Interstitial ordering on the pyrochlore lattice, with V₁, V₂, W₁ and W₂

The infinite pyrochlore lattice has sites (0,0,0), (1,1,0), (1,0,1), (0,1,1), repeated with periods (2,2,0), (2,0,2) and (0,2,2), with metric R² = x² + y² + z². Each site has an occupation n = 0 or 1, and H = Σ V nᵢnⱼ + Σ W nᵢnⱼnₖ, counting each pair once, with couplings labelled by symmetry class. The particles model guest atoms in the octahedral sites of a spinel framework, ignoring any lower symmetry of the host. W₁ acts on every image of the equilateral triangle (0,0,0), (1,1,0), (1,0,1) (2 per site). W₂ acts on every image of the triangle (−1,−1,0), (0,0,0), (1,0,1) (6 per site).

class | R² | example | pairs per site
1 | 2 | (0,0,0) to (1,1,0) | 3
2 | 6 | (0,0,0) to (2,−1,1) | 6

Bound the least energy per site E₀ at each filling θ from 0 to 1, for (V₁, V₂, W₁, W₂) = (10, −1, −3, 1), (5, 1, −1, −1), (3, 1, −1, −1), (10, 3, −2, −2) and (−10, 6, −1, 3).

With spatial averages θ = ⟨n⟩, P = ⟨nᵢnⱼ⟩ and T = ⟨nᵢnⱼnₖ⟩, the energy per site is E = 3V₁P₁ + 6V₂P₂ + 2W₁T₁ + 6W₂T₂. An inequality that holds in every state of a small cluster can be averaged over all the cluster's symmetry images. That makes it a linear constraint on these moments in any configuration, periodic or not. Below, a, b, c, … are the values on a cluster's sites, in order, and brackets give the classes of their pairs. Coexisting domains of two structures attain the chord between their points (θ, E). Kanamori's method proves a chord to be E₀ by writing E minus the chord as a sum of nonnegative terms.

For (10, −1, −3, 1), E = 30P₁ − 6P₂ − 6T₁ + 6T₂. A search of periodic cells suggests these structures, with moments (θ, P₁, P₂, T₁, T₂):
I: the empty lattice; (0, 0, 0, 0, 0); E = 0
II: particles only at (0,0,0), (3,2,1), (1,3,2), (2,1,3), with periods (4,0,0), (0,4,0), (0,0,4) (16-site cell); (1/4, 0, 1/8, 0, 0); E = −3/4
III: particles only where 2x + y ≡ 0, 1 mod 4 (8-site cell); (1/2, 1/6, 1/3, 0, 1/12); E = 7/2
IV: vacancies only where x + y + z ≡ 0 mod 4 (4-site cell); (3/4, 1/2, 1/2, 1/4, 1/4); E = 12
V: the full lattice; (1, 1, 1, 1, 1); E = 24

On the equilateral triangle a (0,0,0), b (1,1,0), c (1,0,1) [all pairs in class 1; abc in T₁], ⟨ab(1−c) + ac(1−b) + bc(1−a)⟩ = 3P₁ − 3T₁, so L₁ = P₁ − T₁ ≥ 0.
On the tetrahedron a (−1,−1,0), b (0,0,0), c (1,0,1), d (0,1,1) [ab, cd in class 1; ac, ad in 2; abc, abd in T₂; bcd in T₁], L₂ = ⟨a(1−b)(1−c)(1−d) + cd(1−a)(1−b)⟩ = θ − 2P₂ − T₁ + 2T₂ ≥ 0.
Chord I–II is exact, as E + 3θ = 3L₁ + 3L₂ + 27P₁ ≥ 0.
On the regular tetrahedron a (0,0,0), b (1,1,0), c (1,0,1), d (0,1,1), add these lines, whose means follow the arrows:
  −4(a + b + c + d) → −16θ
  4(ab + ac + ad + bc + bd + cd) → 24P₁
  −3(abc + abd + acd + bcd) → −12T₁
Over 2⁴ states the least sum is −4, so L₃ = 1 − 4θ + 6P₁ − 3T₁ ≥ 0.
Chord II–III is exact, as E − (17θ − 5) = 3L₂ + 5L₃ + 12T₁ ≥ 0.
On the sites of L₁, L₄ = ⟨(1−a)(1−b)(1−c)⟩ = 1 − 3θ + 3P₁ − T₁ ≥ 0.
On the regular tetrahedron a (0,0,0), b (1,1,0), c (1,0,1), d (0,1,1) [all pairs in class 1], the integer N = a+b+c+d has ⟨N⟩ = 4θ and ⟨N²⟩ = 4θ + 12P₁, so (N−2)(N−3) ≥ 0 gives L₅ = 3 − 8θ + 6P₁ ≥ 0.
Chord III–IV is exact, as E − (34θ − 27/2) = 3L₂ + 3L₄ + (7/2)L₅ ≥ 0.
On (0,0,0), (1,1,0) [in class 1], L₆ = ⟨(1−a)(1−b)⟩ = 1 − 2θ + P₁ ≥ 0.
Chord IV–V is exact, as E − (48θ − 24) = 3L₂ + 3L₄ + 21L₆ ≥ 0.

So at chemical potential μ the ground state has θ = 1/4 for −3 < μ < 17, θ = 1/2 for 17 < μ < 34 and θ = 3/4 for 34 < μ < 48. A linear program at fixed θ also bounds E₀, starting from the range that the one-site moment leaves each term alone (Fréchet's inequalities). The table gives its bound at the θ of II, III and IV as larger clusters are admitted, and the worst gap there, relative to the 5/2 by which III beats a random arrangement with the same θ, which has E = 6.

θ | 1/4 | 1/2 | 3/4 | gap
each term alone (Fréchet) | −3 | −6 | 15/2 | 380%
plus L on ≤ 3 sites | −3/2 | 2 | 21/2 | 60%
plus L on ≤ 4 sites | −3/4 | 7/2 | 12 | 0

For (5, 1, −1, −1), E = 15P₁ + 6P₂ − 2T₁ − 6T₂. The candidates are:
I: θ = 0, E = 0
VI: particles only where x + y + z ≡ 0 mod 4 (4-site cell); (1/4, 0, 0, 0, 0); E = 0
VII: particles only where y ≡ 0 mod 2 (4-site cell); (1/2, 1/6, 1/6, 0, 0); E = 7/2
V: θ = 1, E = 13

On (−1,−1,0), (0,0,0), (1,0,1) [ac in class 2; abc in T₂], L₇ = ⟨ac(1−b)⟩ = P₂ − T₂ ≥ 0.
Chord I–VI is exact, as E = 2L₁ + 6L₇ + 13P₁ ≥ 0.
On the tetrahedron a (−1,−1,0), b (0,0,0), c (1,0,1), d (0,1,1) [ab, bc, bd, cd in 1; ac, ad in 2; abc, abd in T₂; bcd in T₁], L₈ = ⟨acd(1−b) + (1−a)(1−b)(1−c)(1−d)⟩ = 1 − 4θ + 4P₁ + 2P₂ − T₁ − 2T₂ ≥ 0.
Chord VI–VII is exact, as E − (14θ − 7/2) = (1/2)L₃ + 3L₈ + (5/2)T₁ ≥ 0.
On (−1,−1,0), (0,0,0), (1,0,1) [ab, bc in 1; ac in 2; abc in T₂], L₉ = ⟨(1−a)(1−b)(1−c)⟩ = 1 − 3θ + 2P₁ + P₂ − T₂ ≥ 0.
Chord VII–V is exact, as E − (19θ − 6) = (1/2)L₃ + (1/2)L₈ + 5L₉ ≥ 0.
So θ = 1/4 for 0 < μ < 14 and θ = 1/2 for 14 < μ < 19.

For (3, 1, −1, −1), E = 9P₁ + 6P₂ − 2T₁ − 6T₂. The candidates are:
I: θ = 0, E = 0
VI: θ = 1/4, E = 0
VIII: vacancies only where 3x − z ≡ 0, 1, 7, 8 mod 10 (20-site cell); (3/5, 2/5, 4/15, 1/5, 4/15); E = 16/5
V: θ = 1, E = 7

Chord I–VI is exact, as E = 2L₁ + 6L₇ + 7P₁ ≥ 0.
On a (2,1,−1), b (0,0,0), c (1,1,0), d (2,2,0), e (1,0,1), f (0,1,1), add:
  −(a + c + d + e) → −4θ
  ac + ad + cd + ce − bf → 3P₁
  ab + ae + de + df → 4P₂
  bcf + bef − acd → T₁
  −(abc + ace + cde + cdf) → −4T₂
Over 2⁶ states the least sum is −1, so L₁₀ = 1 − 4θ + 3P₁ + 4P₂ + T₁ − 4T₂ ≥ 0.
Chord VI–VIII is exact, as E − ((64/7)θ − 16/7) = (8/7)L₇ + (15/7)L₈ + (1/7)L₁₀ ≥ 0.
Chord VIII–V is exact, as E − ((19/2)θ − 5/2) = (3/2)L₇ + 2L₈ + (1/2)L₉ ≥ 0.
So θ = 1/4 for 0 < μ < 64/7 and θ = 3/5 for 64/7 < μ < 19/2.

For (10, 3, −2, −2), E = 30P₁ + 18P₂ − 4T₁ − 12T₂. The candidates are:
I: θ = 0, E = 0
VI: θ = 1/4, E = 0
VII: θ = 1/2, E = 8
IX: vacancies only where z ≡ 0 mod 3 (12-site cell); (2/3, 4/9, 1/3, 1/3, 2/9); E = 46/3
V: θ = 1, E = 32

Chord I–VI is exact, as E = 4L₁ + 12L₇ + 26P₁ + 6P₂ ≥ 0.
On a (2,1,−1), b (1,2,−1), c (0,0,0), d (1,1,0), e (2,2,0), f (1,0,1), g (0,1,1), add:
  −(a + b + c + e + f + g) − 2d → −8θ
  ad + bd + cd + de + df + dg → 6P₁
  ac + af + bc + bg + ef + eg → 6P₂
  abe + cfg → 2T₁
  −(acd + adf + bcd + bdg + def + deg) → −6T₂
Over 2⁷ states the least sum is −2, so L₁₁ = 1 − 4θ + 3P₁ + 3P₂ + T₁ − 3T₂ ≥ 0.
Chord VI–VII is exact, as E − (32θ − 8) = 6L₈ + 2L₁₁ + 6T₂ ≥ 0.
On (2,2,0), (1,0,1), (3,1,2) [all pairs in class 2], (a+b+c−1)(a+b+c−2) ≥ 0 gives L₁₂ = 1 − 3θ + 3P₂ ≥ 0.
Chord VII–IX is exact, as E − (44θ − 14) = L₃ + L₈ + 10L₉ + 2L₁₂ ≥ 0.
On (0,0,0), (2,−1,1) [in class 2], L₁₃ = ⟨(1−a)(1−b)⟩ = 1 − 2θ + P₂ ≥ 0.
Chord IX–V is exact, as E − (50θ − 18) = L₃ + L₈ + 10L₉ + 6L₁₃ ≥ 0.
So θ = 1/4 for 0 < μ < 32, θ = 1/2 for 32 < μ < 44 and θ = 2/3 for 44 < μ < 50.

For (−10, 6, −1, 3), E = −30P₁ + 36P₂ − 2T₁ + 18T₂. The candidates are:
I: θ = 0, E = 0
X: particles only at (0,0,0), (3,3,0), (3,0,3), (0,3,3), with periods (4,0,0), (0,4,0), (0,0,4) (16-site cell); (1/4, 1/8, 0, 1/8, 0); E = −4
XI: particles only where 3x − z ≡ 0, 1, 9, 10 mod 12 (24-site cell); (1/3, 1/6, 1/36, 1/6, 0); E = −13/3
XII: particles only where 3x − z ≡ 0, 1, 7, 8 mod 10 (20-site cell); (2/5, 1/5, 1/15, 1/5, 0); E = −4
IX: θ = 2/3, E = 2
V: θ = 1, E = 22

On (−1,−1,0), (0,0,0), (1,0,1) [ab, bc in class 1; abc in T₂], L₁₄ = ⟨b(1−a)(1−c)⟩ = θ − 2P₁ + T₂ ≥ 0.
Chord I–X is exact, as E + 16θ = 2L₁ + 16L₁₄ + 36P₂ + 2T₂ ≥ 0.
On a cluster of 19 sites, optimized weights (not listed), checked on all 2¹⁹ states, give L₁₅ = 16 − 15θ − 99P₁ + 192P₂ + T₁ − 9T₂ ≥ 0.
Chord X–XI is exact, as E − (−4θ − 3) = (35/16)L₁ + (109/16)L₁₄ + (3/16)L₁₅ + (103/8)T₂ ≥ 0.
On a (1,1,0), b (2,2,0), c (0,1,1), d (3,2,1), e (2,0,2), f (1,3,2), add:
  −(e + f) → −2θ
  −(ab + ac + bd) → −3P₁
  ad + ae + bc + bf + cf + de → 6P₂
  ef − cd → 0, in a further class 4, with R² = 10
  abd → T₂
Over 2⁶ states the least sum is −1, so L₁₆ = 1 − 2θ − 3P₁ + 6P₂ + T₂ ≥ 0.
Chord XI–XII is exact, as E − (5θ − 6) = 2L₁ + 7L₁₄ + 6L₁₆ + 5T₂ ≥ 0.
On the sites of L₁₀, add:
  2c − (b + e + f) → −θ
  be + bf + ef − ce − 2(ac + cd) → −2P₁
  acd − (bcf + bef) → −T₁
  abc + ace + cde + cdf → 4T₂
Over 2⁶ states the least sum is −1, so L₁₇ = 1 − θ − 2P₁ − T₁ + 4T₂ ≥ 0.
Chord XII–IX is exact, as E − ((45/2)θ − 13) = (1/2)L₃ + 12L₁₂ + 16L₁₄ + (1/2)L₁₇ ≥ 0.
Chord IX–V is exact, as E − (60θ − 38) = 2L₄ + 36L₁₃ + 18L₁₄ ≥ 0.
So θ = 1/4 for −16 < μ < −4, θ = 1/3 for −4 < μ < 5, θ = 2/5 for 5 < μ < 45/2 and θ = 2/3 for 45/2 < μ < 60. At θ = 2/5 the linear program's bound, with Fréchet's inequalities always kept, drops from −4 to −27/5 without L₁₄. No other single L matters there.

The searches whose results were kept took 4 s.